CH₂⁷⁺ as a scalene triangle: a lower bound from the local energy, built term by term

An electron moves around these fixed nuclei, with positions (x, y, z) in bohr:
  1: charge 6 at (−0.01, 0, 0)
  2: charge 1 at (0.53, −0.46, 0)
  3: charge 1 at (0.98, 0.03, 0)
E is the ground-state energy. In atomic units, without the constant repulsion between the nuclei, H = −∇²/2 + V, where V is the sum over the nuclei of −(charge)/(distance from the nucleus). Write Δ for ∇².
A variational calculation with many Gaussians gives E ≈ −20.434 (computed). The task is to prove a lower bound without a basis set.

Terms that are alike share a coefficient, and are written as sums:
  Σ_A is over nucleus 1
  Σ_B is over nucleus 2
  Σ_C is over nucleus 3
  Σ_K is over the pair (2, 3), 0.67 apart
  Σ_L is over the pair (1, 2), 0.71 apart
  Σ_M is over the pair (1, 3), 0.99 apart
  Σ_T is over the triple (1, 2, 3)
Inside a sum, a, b and d are the electron's distances from the first, second and third nucleus. So |∇a| = 1 and Δa = 2/a, and c = ∇a·∇b is the cosine of the angle between the directions to the two nuclei. Also r² = x² + y² + z².

The local energy of φ = exp(−S) is
  W = Hφ/φ = V + ΔS/2 − |∇S|²/2.
For any state ψ, integration by parts gives ⟨ψ|H − W|ψ⟩ = ∫|∇ψ − ψ∇φ/φ|²/2 ≥ 0, so E ≥ inf W (Barta's inequality). Here S must be finite inside the region. It may have cusps, but no kink across a surface, which would add a delta function to W. W is concave in the coefficients of S, so optimizing them is a convex problem with one constraint for each configuration, and only a few constraints are active. Adding a multiple of f to S changes W at the rate Δf/2 − ∇S·∇f. It can raise the best bound by at most its coefficient times the sum of these rates, weighted by the active constraints' Lagrange multipliers. Limits are for ε → 0⁺. Where W diverges, the constraint is that its leading coefficient is not negative, and the rates are those of that coefficient. The rates use the printed coefficients. Multipliers and optimized values are only computed. The multipliers add up to 1, apart from those where W diverges, and negligible ones are left out. “Proved” means that W ≥ the bound was verified for all configurations by interval arithmetic on boxes, with 1/r as a coordinate far away, and with each pole bounded through its coefficient. Proved bounds are rounded down, and the gaps and their percentages come from the bounds and E as printed.

Start with S = α Σ_A(a) + β Σ_B(a) + γ Σ_C(a), a product of orbitals on all the nuclei. W's poles at the nuclei must not be negative, so α ≥ 6, β ≥ 1 and γ ≥ 1. But far away all the ∇a are parallel, so |∇S|² tends to at least 64, and the best bound is only −32. S needs each cusp only near its own nucleus.

Each new term comes from a scan of simple ones, with additive constants sized from the variational calculation. Every candidate in turn is added, with all the coefficients roughly optimized, and one is picked by how close its bound comes to the computed E, with a penalty for a long formula. The other candidates shown are sampled afterwards, favouring those that gain, but leaving out any that beat it or nearly tie. Pairs of the candidates shown are tried too, though some may be skipped. A pair is kept only if it looks clearly better than those tried that include the term picked and have no tiny coefficient. The search also tries dropping a term that it added earlier. These tries are reported only when they are adopted.

Round 1. About 300 candidates are tried for a term δf, including these:
  f = Σ_M(1/(a + b)), Δf = Σ_M(−2/(a(a + b)²) − 2/(b(a + b)²) + 4(1 + c)/(a + b)³).
  f = z²/(0.01 + r²), Δf = 2/(0.01 + r²) − 14z²/(0.01 + r²)² + 8r²z²/(0.01 + r²)³.
  f = Σ_K((a − b)⁴), Δf = Σ_K(8(a − b)³/a − 8(a − b)³/b + 24(1 − c)(a − b)²).
  f = y/√(0.01 + r²), Δf = 3r²y/((0.01 + r²)²√(0.01 + r²)) − 5y/((0.01 + r²)√(0.01 + r²)).
  f = ln(2 Σ_A(exp(−5a)) + Σ_B(exp(−5a)) + Σ_C(exp(−5a))).
  f = ln(Σ_A(exp(−6a)) + Σ_B(exp(−6a)) + 0.7 Σ_C(exp(−6a))).
  f = Σ_K(ab/(a + b)), Δf = Σ_K(2a/(b(a + b)) + 2b/(a(a + b)) + 2c/(a + b) − 2a(2 + c)/(a + b)² − 2b(2 + c)/(a + b)² + 4ab(1 + c)/(a + b)³).
With all the coefficients optimized again:
  f | best δ | bound
  Σ_M(1/(a + b)) | −0.11 | −31.15
  z²/(0.01 + r²) | no gain (meaning under about 1% of what is left to gain)
  Σ_K((a − b)⁴) | −0.46 | −27.61
  y/√(0.01 + r²) | no gain
  ln(2 Σ_A(exp(−5a)) + Σ_B(exp(−5a)) + Σ_C(exp(−5a))) | −0.25 | −20.68
  ln(Σ_A(exp(−6a)) + Σ_B(exp(−6a)) + 0.7 Σ_C(exp(−6a))) | −0.22 | −20.81
  Σ_K(ab/(a + b)) | 1.2 | −27.04
Keep ln(2 Σ_A(exp(−5a)) + Σ_B(exp(−5a)) + Σ_C(exp(−5a))), so that S = α Σ_A(a) + β Σ_B(a) + γ Σ_C(a) + δ ln(2 Σ_A(exp(−5a)) + Σ_B(exp(−5a)) + Σ_C(exp(−5a))).
With δ = −0.25, γ = 0.047, β = 0.05 and α = 4.785, E ≥ −20.7 is proved, which leaves a gap of 0.27 to the computed E.
At the optimum, the active constraints are:
  (1) (0.18, −0.06, 0.24), 0.31 from nucleus 1: multiplier 0.6
  (2) (−0.096, 0.018, 0), 0.088 from nucleus 1: multiplier 0.35
  (3) (0.87, −0.5, 0), 0.34 from nucleus 2: multiplier 0.04
  (4) (0, −0.27, 0), 0.27 from nucleus 1: multiplier 0.01

Round 2. About 290 candidates are tried for a term ηf, including these:
  f = Σ_C(ln(0.05 + a)), Δf = Σ_C(2/(a(0.05 + a)) − 1/(0.05 + a)²).
  f = ln(Σ_A(exp(−6a)) + 0.7 Σ_B(exp(−6a)) + Σ_C(exp(−6a))).
  f = Σ_C(1/(0.05 + a²)), Δf = Σ_C(8a²/(0.05 + a²)³ − 6/(0.05 + a²)²).
  f = z²/√(0.1 + r²), Δf = −7z²/((0.1 + r²)√(0.1 + r²)) + 3r²z²/((0.1 + r²)²√(0.1 + r²)) + 2/√(0.1 + r²).
  f = Σ_T(1/(a + b + d)).
  f = Σ_C(1/(0.1 + a²)), Δf = Σ_C(8a²/(0.1 + a²)³ − 6/(0.1 + a²)²).
The rates are left out, because not all their weighted sums are reliable.
With all the coefficients optimized again:
  f | best η | bound
  Σ_C(ln(0.05 + a)) | no gain
  ln(Σ_A(exp(−6a)) + 0.7 Σ_B(exp(−6a)) + Σ_C(exp(−6a))) | 0.22 | −20.599
  Σ_C(1/(0.05 + a²)) | 0.0026 | −20.684
  z²/√(0.1 + r²) | no gain
  Σ_T(1/(a + b + d)) | 0.043 | −20.664
  Σ_C(1/(0.1 + a²)) | no gain
Keep ln(Σ_A(exp(−6a)) + 0.7 Σ_B(exp(−6a)) + Σ_C(exp(−6a))), so that S = α Σ_A(a) + β Σ_B(a) + γ Σ_C(a) + δ ln(2 Σ_A(exp(−5a)) + Σ_B(exp(−5a)) + Σ_C(exp(−5a))) + η ln(Σ_A(exp(−6a)) + 0.7 Σ_B(exp(−6a)) + Σ_C(exp(−6a))).
With η = 0.22, δ = −0.514, γ = 0.036, β = 0.04 and α = 4.797, E ≥ −20.601 is proved, which leaves a gap of 0.17.
At the optimum, the active constraints are:
  (1) (0.113, −0.055, 0.224), 0.26 from nucleus 1: multiplier 0.62
  (2) (−0.1, 0.01, 0), 0.091 from nucleus 1: multiplier 0.33
  (3) (0.48, 0.23, 0), 0.54 from nuclei 1 and 3: multiplier 0.05

Round 3. About 290 candidates are tried for a term ζf, including these:
  f = Σ_M((a − b)⁴), Δf = Σ_M(8(a − b)³/a − 8(a − b)³/b + 24(1 − c)(a − b)²).
  f = Σ_K(1/(a + b)), Δf = Σ_K(−2/(a(a + b)²) − 2/(b(a + b)²) + 4(1 + c)/(a + b)³).
  f = Σ_L(1/(a + b)), Δf = Σ_L(−2/(a(a + b)²) − 2/(b(a + b)²) + 4(1 + c)/(a + b)³).
  f = x/(0.05 + r²)², Δf = 24r²x/(0.05 + r²)⁴ − 20x/(0.05 + r²)³.
  f = ln(0.01 + r²), Δf = 6/(0.01 + r²) − 4r²/(0.01 + r²)².
  f = Σ_K((a − b)⁴).
With all the coefficients optimized again:
  f | rates at (1), (2), (3) | weighted sum | best ζ | bound
  Σ_M((a − b)⁴) | 10, −39, 0.00016 | −6.7 | −0.0034 | −20.587
  Σ_K(1/(a + b)) | −1.0, 3.2, −1.5 | 0.36 | 0.027 | −20.592
  Σ_L(1/(a + b)) | 2.2, 4.3, 4.5 | 3.0 | 0.019 | −20.552
  x/(0.05 + r²)² | 13, 4200, 110 | 1400 | 0.000038 | −20.558
  ln(0.01 + r²) | −23, 38, −17 | −2.6 | −0.0021 | −20.595
  Σ_K((a − b)⁴) | 0.30, 0.10, 0.067 | 0.22 | no gain
Keep Σ_L(1/(a + b)), so that S = α Σ_A(a) + β Σ_B(a) + γ Σ_C(a) + δ ln(2 Σ_A(exp(−5a)) + Σ_B(exp(−5a)) + Σ_C(exp(−5a))) + η ln(Σ_A(exp(−6a)) + 0.7 Σ_B(exp(−6a)) + Σ_C(exp(−6a))) + ζ Σ_L(1/(a + b)).
With ζ = 0.02, η = 0.21, δ = −0.513, γ = 0.035, β = 0.076 and α = 4.765, E ≥ −20.555 is proved, which leaves a gap of 0.12.
At the optimum, the active constraints are:
  (1) (−0.12, 0.03, 0), 0.11 from nucleus 1: multiplier 0.35
  (2) (0.17, 0.11, 0.27), 0.34 from nucleus 1: multiplier 0.28
  (3) (0.08, −0.14, 0), 0.17 from nucleus 1: multiplier 0.27
  (4) (0.47, 0.33, 0), 0.58 from nucleus 1: multiplier 0.07
  (5) (0.88, −0.59, 0), 0.37 from nucleus 2: multiplier 0.03
  (6) (ε − 0.01, 0, 0), on nucleus 1: εW → α − 4.91δ − 5.93η − 1.99ζ − 6 (to three digits), multiplier 0.26

Round 4. About 290 candidates are tried for a term κf, including these:
  f = xy/(0.05 + r²)², Δf = 24r²xy/(0.05 + r²)⁴ − 28xy/(0.05 + r²)³.
  f = x/√(0.01 + r²), Δf = 3r²x/((0.01 + r²)²√(0.01 + r²)) − 5x/((0.01 + r²)√(0.01 + r²)).
  f = x²y²/(0.1 + r²)², Δf = 2x²/(0.1 + r²)² + 2y²/(0.1 + r²)² − 44x²y²/(0.1 + r²)³ + 24r²x²y²/(0.1 + r²)⁴.
  f = Σ_M(ab/(0.5 + a + b)), Δf = Σ_M(2a/(b(0.5 + a + b)) + 2b/(a(0.5 + a + b)) + 2c/(0.5 + a + b) − 2a(2 + c)/(0.5 + a + b)² − 2b(2 + c)/(0.5 + a + b)² + 4ab(1 + c)/(0.5 + a + b)³).
  f = Σ_A(1/(0.01 + a²)), Δf = Σ_A(8a²/(0.01 + a²)³ − 6/(0.01 + a²)²).
  f = ln(Σ_A(exp(−5a)) + 0.1 Σ_B(exp(−5a)) + Σ_C(exp(−5a))).
With all the coefficients optimized again:
  f | rates at (1), (2), (3), (4), (5), (6) | weighted sum | best κ | bound
  xy/(0.05 + r²)² | 190, −15, 300, 5.2, −3.1, 0 | 140 | 0.000050 | −20.548
  x/√(0.01 + r²) | 62, −5.0, −22, −2.4, −0.79, 0 | 14 | 0.0025 | −20.535
  x²y²/(0.1 + r²)² | 0.80, 0.077, −0.51, −3.4, −1.2, 0 | −0.11 | no gain
  Σ_M(ab/(0.5 + a + b)) | 1.31, −1.35, −0.204, −0.489, −1.18, 0.665 | 0.13 | 0.044 | −20.549
  Σ_A(1/(0.01 + a²)) | 1200, 290, 1300, 62, 10, 0 | 860 | 0.0000035 | −20.550
  ln(Σ_A(exp(−5a)) + 0.1 Σ_B(exp(−5a)) + Σ_C(exp(−5a))) | −12.8, 15.3, −0.522, 10.0, 12.8, −4.95 | −0.54 | −0.072 | −20.516
Keep ln(Σ_A(exp(−5a)) + 0.1 Σ_B(exp(−5a)) + Σ_C(exp(−5a))), so that S = α Σ_A(a) + β Σ_B(a) + γ Σ_C(a) + δ ln(2 Σ_A(exp(−5a)) + Σ_B(exp(−5a)) + Σ_C(exp(−5a))) + η ln(Σ_A(exp(−6a)) + 0.7 Σ_B(exp(−6a)) + Σ_C(exp(−6a))) + ζ Σ_L(1/(a + b)) + κ ln(Σ_A(exp(−5a)) + 0.1 Σ_B(exp(−5a)) + Σ_C(exp(−5a))).
With κ = −0.072, ζ = 0.02, η = 0.29, δ = −0.542, γ = 0.032, β = 0.072 and α = 4.74, E ≥ −20.519 is proved, which leaves a gap of 0.085.
At the optimum, the active constraints with the largest multipliers, apart from those where W diverges, are:
  (1) (0.12, 0.11, 0.26), 0.31 from nucleus 1: multiplier 0.381
  (2) (−0.123, 0.039, 0), 0.12 from nucleus 1: multiplier 0.33
  (3) (0.08, −0.13, 0), 0.16 from nucleus 1: multiplier 0.23
  (4) (0.27, −0.29, 0), 0.31 from nucleus 2: multiplier 0.03

Round 5. About 280 candidates are tried for a term νf, including these:
  f = x/√(0.01 + r²).
  f = (x³ − 3xy²)/(0.05 + r²)², Δf = −36x³/(0.05 + r²)³ + 108xy²/(0.05 + r²)³ + 24r²x³/(0.05 + r²)⁴ − 72r²xy²/(0.05 + r²)⁴.
  f = Σ_T(abd/(a + b + d)³).
  f = Σ_M((a − b)⁴).
  f = Σ_M(ln(a + b)), Δf = Σ_M(2/(a(a + b)) + 2/(b(a + b)) − 2(1 + c)/(a + b)²).
With all the coefficients optimized again:
  f | best ν | bound
  x/√(0.01 + r²) | 0.0016 | −20.507
  (x³ − 3xy²)/(0.05 + r²)² | 0.000084 | −20.513
  Σ_T(abd/(a + b + d)³) | no gain
  Σ_M((a − b)⁴) | −0.0015 | −20.514
  Σ_M(ln(a + b)) | −0.040 | −20.501
Keep Σ_M(ln(a + b)), so that S = α Σ_A(a) + β Σ_B(a) + γ Σ_C(a) + δ ln(2 Σ_A(exp(−5a)) + Σ_B(exp(−5a)) + Σ_C(exp(−5a))) + η ln(Σ_A(exp(−6a)) + 0.7 Σ_B(exp(−6a)) + Σ_C(exp(−6a))) + ζ Σ_L(1/(a + b)) + κ ln(Σ_A(exp(−5a)) + 0.1 Σ_B(exp(−5a)) + Σ_C(exp(−5a))) + ν Σ_M(ln(a + b)).
With ν = −0.04, κ = −0.07, ζ = 0.013, η = 0.3, δ = −0.558, γ = 0.068, β = 0.06 and α = 4.757, E ≥ −20.504 is proved, which leaves a gap of 0.070.

So far, S = 4.757 Σ_A(a) + 0.06 Σ_B(a) + 0.068 Σ_C(a) − 0.558 ln(2 Σ_A(exp(−5a)) + Σ_B(exp(−5a)) + Σ_C(exp(−5a))) + 0.3 ln(Σ_A(exp(−6a)) + 0.7 Σ_B(exp(−6a)) + Σ_C(exp(−6a))) + 0.013 Σ_L(1/(a + b)) − 0.07 ln(Σ_A(exp(−5a)) + 0.1 Σ_B(exp(−5a)) + Σ_C(exp(−5a))) − 0.04 Σ_M(ln(a + b))
gives E ≥ −20.504. The gap is 0.34% of the binding energy, −E.

The search went further. Those steps are left out, as each gained little or was not proved, but they did lead to a better bound. The best one proved is E ≥ −20.495, which leaves a gap of 0.061, and comes from
  S = 4.758 Σ_A(a) + 0.066 Σ_B(a) + 0.068 Σ_C(a) − 0.557 ln(2 Σ_A(exp(−5a)) + Σ_B(exp(−5a)) + Σ_C(exp(−5a))) + 0.3 ln(Σ_A(exp(−6a)) + 0.7 Σ_B(exp(−6a)) + Σ_C(exp(−6a))) + 0.016 Σ_L(1/(a + b)) − 0.072 ln(Σ_A(exp(−5a)) + 0.1 Σ_B(exp(−5a)) + Σ_C(exp(−5a))) − 0.04 Σ_M(ln(a + b)) − 0.0005 ln(0.01 + r²).